5 repelling beads joined by 4 springs into a star with arms of 1, 1 and 2 springs

Classical beads a to e move in three dimensions. Each of the springs ab, bc, bd, de has the energy r²/2, and each of the 10 pairs of beads adds 1/r², r being their distance. Springs can cross. Enclose the lowest energy E₀.

Bounds are rounded outwards (lower ones down, upper ones up), the best c down, and energies in other dimensions up. Gaps come from the printed bounds.

For any w > 0, 1/r² ≥ m(w) − wr²/2 with m = √(2w), and equality at w = 2/r⁴. Giving each pair a weight w leaves Σ m(w) plus a quadratic form in the positions, with the matrix Ω = L − L(w), where L is the springs' graph Laplacian and L(w) that of the weights. So Ω ⪰ 0 proves E₀ ≥ Σ m(w).

Equal weights. The degrees are 1, 3, 1, 2, 1, and det(λ − L) = λ(λ − 1)(λ³ − 7λ² + 13λ − 5). Its lowest nonzero root, 0.5188, must cover the eigenvalue 5w of L(w), so w = 0.1037 (rounded down) and E₀ ≥ 4.55.

Paths. There are 4, 4, 2 pairs at graph distances D = 1, 2, 3. Try w = c/D⁴. By Cauchy–Schwarz a pair's r² is at most D times the sum of r² along a shortest path, so it loads each spring there by c/D³, shared equally among such paths. The loads, divided by c, are
bd: 1 + 3/8 + 2/27 = 1.4491
ab bc: 1 + 2/8 + 1/27 = 1.287
de: 1 + 1/8 + 2/27 = 1.1991
Loads up to 1 keep Ω ⪰ 0, so c ≈ 0.6901. The unrounded c gives m ≈ 1.1748, 0.2937, 0.1305 and E₀ ≥ 6.13. Testing Ω directly allows c = 0.7672, for 6.46.

Free weights. E is convex in the Gram matrix of the beads, so its minimum in 4 dimensions is easy to find, and its unrounded distances give the best w, here rounded down.
pairs | D | r | w | m
ab bc | 1 | 1.287 | 0.729 | 1.20748
bd | 1 | 1.336 | 0.628 | 1.12071
de | 1 | 1.245 | 0.832 | 1.28996
ac | 2 | 2.155 | 0.0928 | 0.43081
ad cd | 2 | 2.306 | 0.0706 | 0.37577
be | 2 | 2.581 | 0.045 | 0.30000
ae ce | 3 | 3.456 | 0.014 | 0.16733
Ω has the diagonal 0.094, 0.869, 0.094, 0.399, 0.095, and exact elimination finds only the positive pivots 0.09, 0.08, 0.002, 0.002. So E₀ ≥ 6.6426. Weights of 14 digits (<0.01 s) give 6.6452993, and with the best of 150 descents in 3D,
6.6452993 ≤ E₀ ≤ 6.6452994.

Relative to the upper bound, the gap is 32% with equal weights, 7.8% with paths, 2.8% with the best c and under 0.0001% with free weights. The relaxed optimum spans 2 dimensions (numerically), with Σx² = 8.17, 2.32 along its principal axes. In a ground state the form ½ Σ Ω_ij x_i·x_j of the 14-digit weights can't exceed their gap, 1×10⁻⁷. Past its lowest 3, the eigenvalues of that Ω exceed 0.31, so the squared distances from a plane sum to at most 7×10⁻⁷. In 1D the best found is 8.147.